4-state Potts model on the ABC-stacked triangular lattice, with J₁, J₂, J₃, J₄ and J₅

The infinite ABC-stacked triangular lattice consists of the integer points (x, y, z) with x − y ≡ z mod 3, with metric R² = x² + xy + y² + 4z². Each site has one of 4 colours s, and H = Σ J δ(sᵢ, sⱼ), counting each pair once, with couplings labelled by symmetry class.

class | R² | example | pairs per site
1 | 3 | (0,0,0) to (1,1,0) | 3
2 | 5 | (0,0,0) to (1,0,1) | 3
3 | 8 | (0,0,0) to (0,2,1) | 3
4 | 9 | (0,0,0) to (3,0,0) | 3
5 | 11 | (0,0,0) to (2,1,1) | 6

Bound the ground-state energy per site, E₀, for (J₁, J₂, J₃, J₄, J₅) = (20, 9, 2, 3, −1), (3, 1, 1, 1, −1), (8, 7, 1, 2, −5) and (12, 8, 6, 1, 5).

With spatial averages P = ⟨δ(sᵢ, sⱼ)⟩, the energy per site is E = 3J₁P₁ + 3J₂P₂ + 3J₃P₃ + 3J₄P₄ + 6J₅P₅. An inequality that holds in every state of a small cluster can be averaged over all the cluster's symmetry images. That makes it a linear constraint on these moments in any configuration, periodic or not. Below, a, b, c, … are the values on a cluster's sites, in order, and brackets give the classes of their pairs. Each step adds a constraint that the last optimum violates, and minimizes E again. The steps were picked from a wider search, with the final certificate known.

For (20, 9, 2, 3, −1), E = 60P₁ + 27P₂ + 6P₃ + 9P₄ − 6P₅. Term by term, E ≥ −6 at the moments (P₁, P₂, P₃, P₄, P₅) = (0, 0, 0, 0, 1).
On the triangle a (0,0,0), b (−1,2,0), c (2,1,1) [ab in class 1; ac, bc in 5], weights 1, 1, −1 give ⟨Σ N²⟩ = 3 + 2P₁ − 4P₅ ≥ 1, or L₁ = 1 + P₁ − 2P₅ ≥ 0. Here N is the total weight of the sites of one colour, and 4 integers with a given sum have the least Σ N² when as equal as possible. It was −1 at the last optimum; now linear programming gives E ≥ −3 at (0, 0, 0, 0, 1/2).
On the 5-site cluster a (2,−1,0), b (0,0,0), c (3,0,0), d (1,1,0), e (1,0,1) [ab, ac, ad, bd, cd in 1; ae, be, de in 2; ce in 3; bc in 4], unit weights give ⟨Σ N²⟩ = 5 + 10P₁ + 6P₂ + 2P₃ + 2P₄ ≥ 4+1+1+1, or L₂ = −1 + 5P₁ + 3P₂ + P₃ + P₄ ≥ 0. It was −1; now E ≥ 3 at (0, 0, 1, 0, 1/2).
On the tetrahedron a (2,−1,0), b (0,0,0), c (3,0,0), d (0,2,1) [ab, ac in 1; bd in 3; bc in 4; ad, cd in 5], weights 1, 1, 1, −1 give ⟨Σ N²⟩ = 4 + 4P₁ − 2P₃ + 2P₄ − 4P₅ ≥ 1+1, or L₃ = 1 + 2P₁ − P₃ + P₄ − 2P₅ ≥ 0. It was −1; now E ≥ 9/2 at (0, 0, 1/2, 1/2, 1/2).
On the tetrahedron a (0,0,0), b (0,3,0), c (1,0,1), d (−1,1,1) [cd in 1; ac, ad in 2; ab in 4; bc, bd in 5], weights 1, −1, 1, 1 give ⟨Σ N²⟩ = 4 + 2P₁ + 4P₂ − 2P₄ − 4P₅ ≥ 1+1, or L₄ = 1 + P₁ + 2P₂ − P₄ − 2P₅ ≥ 0. It was −1/2; now E ≥ 5 at (0, 0, 2/3, 1/3, 1/3).
The certificate is E − 5 = 8L₂ + 2L₃ + L₄ + 15P₁ + P₂, in which no term is negative. From above, a search of periodic cells suggests colour 1 where y + 2z ≡ 0 mod 4; colour 2 for 1; colour 3 for 2; otherwise colour 4 (4-site cell). Per cell 0 of 12, 0 of 12, 8 of 12, 4 of 12 and 8 of 24 pairs are alike, which matches the optimum, so E₀ = 5.
Relative to the ordering energy (a uniformly random configuration’s energy minus this one’s), 24 − 5 = 19, the gap went 58%, 42%, 11%, 2.6%, 0, and dropping one constraint reopens it to 42% (L₂), 11% (L₃) or 2.6% (L₄). For general couplings the multipliers are 2J₃ + J₄ − J₅ on L₂, J₄ − J₃ − J₅ on L₃, J₃ − J₄ − 2J₅ on L₄, 3J₁ − 9J₃ − 6J₄ + 9J₅ on P₁ and 3J₂ − 8J₃ − J₄ + 7J₅ on P₂. Varying J₂ alone, the proof holds for J₂ ≥ 26/3.

For (3, 1, 1, 1, −1), E = 9P₁ + 3P₂ + 3P₃ + 3P₄ − 6P₅. With L₁ to L₄, E ≥ −2 at (0, 1/3, 0, 0, 1/2).
On the tetrahedron a (0,0,0), b (1,1,0), c (−1,2,0), d (0,−1,1) [ab, ac, bc in 1; ad in 2; bd, cd in 5], weights 1, 1, 1, −1 give ⟨Σ N²⟩ = 4 + 6P₁ − 2P₂ − 4P₅ ≥ 1+1, or L₅ = 1 + 3P₁ − P₂ − 2P₅ ≥ 0. It was −1/3; now E ≥ −21/11 at (1/11, 2/11, 0, 0, 6/11).
On the octahedron a (0,0,0), b (1,1,0), c (−1,2,0), d (1,0,1), e (−1,1,1), f (0,2,1) [ab, ac, bc, de, df, ef in 1; ad, ae, bd, bf, ce, cf in 2; af, be, cd in 3], unit weights give ⟨Σ N²⟩ = 6 + 12P₁ + 12P₂ + 6P₃ ≥ 4+4+1+1, or L₆ = −2 + 6P₁ + 6P₂ + 3P₃ ≥ 0. It was −4/11; now E ≥ −5/3 at (1/9, 2/9, 0, 0, 5/9).
The certificate is E + 5/3 = 2L₁ + L₅ + (2/3)L₆ + P₃ + 3P₄. Take colour 1 where 2x − 3y + z ≡ 0, 2, 4 mod 12; colour 2 for 7, 9, 11; colour 3 for 1, 3, 5; otherwise colour 4 (12-site cell). Per cell 4 of 36, 8 of 36, 0 of 36, 0 of 36 and 40 of 72 pairs are alike, which matches the optimum, so E₀ = −5/3.
Relative to the ordering energy, 3 + 5/3 = 14/3, the gap went 7.1%, 5.2%, 0, and dropping one constraint reopens it to 7.1% (L₁), 7.1% (L₅) or 5.2% (L₆). The simpler choice of colour 1 where 7x + 2y − z ≡ 0 mod 18; colour 2 for 15; colour 3 for 3, 9; otherwise colour 4 (6-site cell) has moments (1/9, 2/9, 0, 1/9, 5/9), so the certificate's nonzero term is P₄ = 1/9, and it lies 3·(1/9) = 1/3 above the lower bound.

For (8, 7, 1, 2, −5), E = 24P₁ + 21P₂ + 3P₃ + 6P₄ − 30P₅. With L₁ to L₆, E ≥ −37/3 at (2/9, 0, 2/9, 0, 11/18).
The certificate is E + 37/3 = 14L₁ + L₃ + (4/3)L₆ + 13P₂ + 5P₄. Take colour 1 where 7x + 2y − z ≡ 0 mod 18; colour 2 for 9; colour 3 for 6, 15; otherwise colour 4 (6-site cell). Per cell 4 of 18, 0 of 18, 4 of 18, 0 of 18 and 22 of 36 pairs are alike, which matches the optimum, so E₀ = −37/3.
Relative to the ordering energy, 6 + 37/3 = 55/3, dropping one constraint reopens the gap to 9.1% (L₁), 1.8% (L₃) or 4.7% (L₆). As P₅ = 11/18 − (2/3)L₁ + (1/6)L₃ + (1/18)L₆ − (1/3)P₂ − (1/6)P₄, any configuration within ε of E₀ has 11/18 − (1/21)ε ≤ P₅ ≤ 11/18 + (1/6)ε.

For (12, 8, 6, 1, 5), E = 36P₁ + 24P₂ + 18P₃ + 3P₄ + 30P₅. With L₁ to L₆, E ≥ 8 at (0, 1/3, 0, 0, 0).
On a (2,−1,0), b (0,0,0), c (1,1,0), d (2,1,1), e (0,2,1) [ab, ac, bc, de in 1; cd, ce in 2; ad, be in 3; ae, bd in 5], unit weights give ⟨Σ N²⟩ = 5 + 8P₁ + 4P₂ + 4P₃ + 4P₅ ≥ 4+1+1+1, or L₇ = −1 + 4P₁ + 2P₂ + 2P₃ + 2P₅ ≥ 0. It was −1/3; now E ≥ 10 at (1/18, 1/6, 2/9, 0, 0).
On a (0,0,0), b (0,3,0), c (1,0,1), d (−1,1,1), e (2,1,1) [cd, ce in 1; ac, ad in 2; be in 3; ab, de in 4; ae, bc, bd in 5], unit weights give ⟨Σ N²⟩ = 5 + 4P₁ + 4P₂ + 2P₃ + 4P₄ + 6P₅ ≥ 4+1+1+1, or L₈ = −1 + 2P₁ + 2P₂ + P₃ + 2P₄ + 3P₅ ≥ 0. It was −1/3; now E ≥ 21/2 at (0, 1/6, 1/3, 1/6, 0).
On a (0,0,0), b (1,1,0), c (−1,2,0), d (1,0,1), e (2,1,1), f (0,2,1) [ab, ac, bc, de, df, ef in 1; ad, bd, be, bf, cf in 2; af, cd in 3; ae, ce in 5], unit weights give ⟨Σ N²⟩ = 6 + 12P₁ + 10P₂ + 4P₃ + 4P₅ ≥ 4+4+1+1, or L₉ = −2 + 6P₁ + 5P₂ + 2P₃ + 2P₅ ≥ 0. It was −1/2; now E ≥ 87/8 at (1/8, 1/4, 0, 1/8, 0).
On a (2,−1,0), b (0,0,0), c (3,0,0), d (1,0,1), e (2,1,1), f (0,2,1) [ab, ac, de, df, ef in 1; ad, bd, ce in 2; ae, bf, cd in 3; bc in 4; af, be, cf in 5], unit weights give ⟨Σ N²⟩ = 6 + 10P₁ + 6P₂ + 6P₃ + 2P₄ + 6P₅ ≥ 4+4+1+1, or L₁₀ = −2 + 5P₁ + 3P₂ + 3P₃ + P₄ + 3P₅ ≥ 0. It was −1/2; now E ≥ 99/8 at (1/8, 1/4, 0, 5/8, 0).
On a (2,−1,0), b (0,0,0), c (−2,1,0), d (1,1,0), e (−1,2,0), f (0,3,0), g (1,0,1), k (−1,1,1), l (0,2,1), with [ab] for δ(a, b), add these lines, whose means follow the arrows:
  4([gk] + [gl] + [kl]) + 2([ab] + [ad] + [bc] + [ce] + [df] + [ef]) + [bd] + [be] + [de] → 27P₁
  2([bg] + [bk] + [dg] + [dl] + [ek] + [el]) + [ag] + [ck] + [fl] → 15P₂
  4([bl] + [dk] + [eg]) → 12P₃
  −([ae] + [bf] + [cd]) → −3P₄
  3([ak] + [al] + [cg] + [cl] + [fg] + [fk]) → 18P₅
Over 4⁹ states the least sum is 6, so L₁₁ = −2 + 9P₁ + 5P₂ + 4P₃ − P₄ + 6P₅ ≥ 0. It was −1/4; now E ≥ 138/11 at (2/11, 2/11, 0, 6/11, 0).
The certificate is E − 138/11 = (21/11)L₉ + (81/22)L₁₀ + (15/22)L₁₁ + (9/22)P₃ + (243/22)P₅. Take colour 1 where 2y + z ≡ 0 mod 4; colour 2 for 2; colour 3 for 3; otherwise colour 4 (4-site cell). Per cell 4 of 12, 0 of 12, 0 of 12, 4 of 12 and 0 of 24 pairs are alike, and the moments are (1/3, 0, 0, 1/3, 0), so 138/11 ≤ E₀ ≤ 13. The gap, (15/22)·(2/3) = 5/11, comes from L₁₁ = 2/3. The search did not close it.
Relative to the ordering energy, 111/4 − 13 = 59/4, the gap went 34%, 20%, 17%, 14%, 4.2%, 3.1%, and dropping one constraint widens it to 9.0% (L₉), 14% (L₁₀) or 4.2% (L₁₁). The simpler choice of colour 1 where y ≡ 0 mod 3; colour 2 for 2; otherwise colour 3 (3-site cell) has moments (0, 1/3, 1/3, 1, 1/3), so the certificate's nonzero terms are L₉ = 1, L₁₀ = 2, L₁₁ = 2, P₃ = 1/3 and P₅ = 1/3, and it lies (21/11)·1 + (81/22)·2 + (15/22)·2 + (9/22)·(1/3) + (243/22)·(1/3) = 159/11 above the lower bound.

The searches whose results were kept took 0.3 s.